Anticommuting sets for a cluster–Ising model on a triangle with a tail

Each site has a spin ½ with Pauli matrices X, Y, Z, and a string is a product of these. Enclose the lowest eigenvalue E₀ of
  (a) H = −X₁Z₂Z₃ − 4Z₁X₂Z₃ − 2Z₁Z₂X₃Z₄ − 4Z₃X₄ + 2Z₁Z₂ + Z₁Z₃ + Z₂Z₃ + Z₃Z₄
  (b) H = −X₁Z₂Z₃ − Z₁X₂Z₃ − 3Z₁Z₂X₃Z₄ − Z₃X₄ + Z₁Z₂ + Z₁Z₃ + Z₂Z₃ + Z₃Z₄

Bounds are rounded outwards (lower ones down, upper ones up). Percentages come from the rounded numbers as printed.

(a) Giving each term its own lowest eigenvalue, E₀ ≥ −16. These terms anticommute:
  X₁Z₂Z₃ with Z₁Z₂, Z₁Z₃
  Z₁X₂Z₃ with Z₁Z₂, Z₂Z₃
  Z₁Z₂X₃Z₄ with Z₁Z₃, Z₂Z₃, Z₃Z₄
  Z₃X₄ with Z₃Z₄
A sum Σ aP of mutually anticommuting strings squares to Σ a², so it is at least −√(Σ a²). Splitting the terms into such groups,
  2Z₁Z₂ − 4Z₁X₂Z₃ ≥ −√(4 + 16) = −2√5
  Z₁Z₃ − X₁Z₂Z₃ ≥ −√(1 + 1) = −√2
  Z₂Z₃ − 2Z₁Z₂X₃Z₄ ≥ −√(1 + 4) = −√5
  −4Z₃X₄ + Z₃Z₄ ≥ −√(16 + 1) = −√17
and E₀ ≥ −√2 − 3√5 − √17 ≥ −12.2456.

Putting a = ⟨P⟩ gives Σ⟨P⟩² ≤ 1 on any such set. These inequalities can be added with weights, even where the sets overlap. The weighted sets
  7 × {Z₁X₂Z₃, Z₁Z₂}
  4 × {Z₁X₂Z₃, Z₂Z₃}
  3 × {X₁Z₂Z₃, Z₁Z₂}
  5 × {Z₁Z₂X₃Z₄, Z₁Z₃}
  1 × {Z₁Z₂X₃Z₄, Z₂Z₃}
  10 × {Z₃X₄, Z₃Z₄}
add up to 3⟨X₁Z₂Z₃⟩² + 11⟨Z₁X₂Z₃⟩² + 6⟨Z₁Z₂X₃Z₄⟩² + 10⟨Z₃X₄⟩² + 10⟨Z₁Z₂⟩² + 5⟨Z₁Z₃⟩² + 5⟨Z₂Z₃⟩² + 10⟨Z₃Z₄⟩² ≤ 30. By Cauchy–Schwarz, with each squared coupling divided by its coefficient in that sum,
  ⟨H⟩² ≤ 30·(1/3 + 16/11 + 4/6 + 16/10 + 4/10 + 1/5 + 1/5 + 1/10) = 1635/11,
so E₀ ≥ −12.1917.

For an upper bound, start from the state with Z₁X₂Z₃ = X₁Z₂Z₃ = Z₃X₄ = Z₁Z₂X₃Z₄ = 1. With c = cos θ and s = sin θ, U = exp(iθG/2) has U†PU = cP + i·sPG if P anticommutes with G. Apply U in turn for
  G = Y₂Z₃, c₁ = 12/13, s₁ = −5/13
  G = Y₁Z₂, c₂ = 24/25, s₂ = −7/25
Only products of the fixed strings have nonzero means in the starting state, so ⟨X₁Z₂Z₃⟩ = c₁c₂ = 288/325, ⟨Z₁X₂Z₃⟩ = c₁ = 12/13, ⟨Z₁Z₂X₃Z₄⟩ = c₂ = 24/25, ⟨Z₃X₄⟩ = 1, ⟨Z₁Z₂⟩ = s₁c₂ = −24/65, ⟨Z₁Z₃⟩ = c₁s₂ = −84/325, ⟨Z₂Z₃⟩ = ⟨Z₃Z₄⟩ = 0. This gives ⟨H⟩ = −288/325 − 4·(12/13) − 2·(24/25) − 4 + 2·(−24/65) − 84/325 = −3736/325 ≤ −11.4953.

Hence −12.1917 ≤ E₀ ≤ −11.4953, a gap of 6.1% of the trial energy's depth below the spectrum's mean (at 0). Numerically (uncertified) E₀ ≈ −11.5942, so the lower bound has 86% of the slack. In the numerical ground state the sets have Σ⟨P⟩² ≈ 0.98, 0.88, 0.95, 0.96, 0.92, 1.00. Equality in the bound would need, among other things, ⟨Z₂Z₃⟩ ≈ −0.49, ⟨Z₁Z₂⟩ ≈ −0.49 and ⟨Z₁Z₃⟩ ≈ −0.49, where that state has −0.05, −0.32 and −0.20.

(b) Term by term, E₀ ≥ −10. Grouping the terms,
  Z₁Z₂ − Z₁X₂Z₃ ≥ −√(1 + 1) = −√2
  Z₁Z₃ − X₁Z₂Z₃ ≥ −√(1 + 1) = −√2
  Z₂Z₃ − 3Z₁Z₂X₃Z₄ ≥ −√(1 + 9) = −√10
  −Z₃X₄ + Z₃Z₄ ≥ −√(1 + 1) = −√2
and E₀ ≥ −3√2 − √10 ≥ −7.4050.

The weighted sets
  1 × {Z₁X₂Z₃, Z₁Z₂}
  1 × {Z₁X₂Z₃, Z₂Z₃}
  2 × {X₁Z₂Z₃, Z₁Z₂}
  3 × {Z₁Z₂X₃Z₄, Z₁Z₃}
  2 × {Z₁Z₂X₃Z₄, Z₂Z₃}
  2 × {Z₃X₄, Z₃Z₄}
  1 × {Z₁Z₂X₃Z₄, Z₃Z₄}
add up to 2⟨X₁Z₂Z₃⟩² + 2⟨Z₁X₂Z₃⟩² + 6⟨Z₁Z₂X₃Z₄⟩² + 2⟨Z₃X₄⟩² + 3⟨Z₁Z₂⟩² + 3⟨Z₁Z₃⟩² + 3⟨Z₂Z₃⟩² + 3⟨Z₃Z₄⟩² ≤ 12. By Cauchy–Schwarz,
  ⟨H⟩² ≤ 12·(1/2 + 1/2 + 9/6 + 1/2 + 1/3 + 1/3 + 1/3 + 1/3) = 52,
so E₀ ≥ −2√13 ≥ −7.2112.

For an upper bound, start from the state with Z₁X₂Z₃ = X₁Z₂Z₃ = Z₃X₄ = Z₁Z₂X₃Z₄ = 1. Apply U in turn for
  G = Y₂Z₃, c₁ = 15/17, s₁ = −8/17
  G = Y₄, c₂ = 24/25, s₂ = −7/25
  G = Z₁Y₂, c₃ = 40/41, s₃ = −9/41
Then ⟨X₁Z₂Z₃⟩ = c₁ = 15/17, ⟨Z₁X₂Z₃⟩ = c₁c₃ = 600/697, ⟨Z₁Z₂X₃Z₄⟩ = c₂c₃ = 192/205, ⟨Z₃X₄⟩ = c₂ = 24/25, ⟨Z₁Z₂⟩ = s₁c₃ = −320/697, ⟨Z₁Z₃⟩ = 0, ⟨Z₂Z₃⟩ = c₁s₃ = −135/697, ⟨Z₃Z₄⟩ = s₂ = −7/25. This gives ⟨H⟩ = −15/17 − 600/697 − 3·(192/205) − 24/25 − 320/697 − 135/697 − 7/25 ≤ −6.4457.

Hence −7.2112 ≤ E₀ ≤ −6.4457, a gap of 12% of the trial energy's depth below the spectrum's mean (at 0). Numerically E₀ ≈ −6.4944, so the lower bound has 94% of the slack. In the ground state the sets have Σ⟨P⟩² ≈ 0.95, 0.86, 0.95, 0.90, 0.90, 1.00, 0.95. Equality in the bound would need, among other things, ⟨Z₁Z₃⟩ ≈ −0.55, ⟨Z₂Z₃⟩ ≈ −0.55 and ⟨Z₃Z₄⟩ ≈ −0.55, where that state has −0.14, −0.14 and −0.26.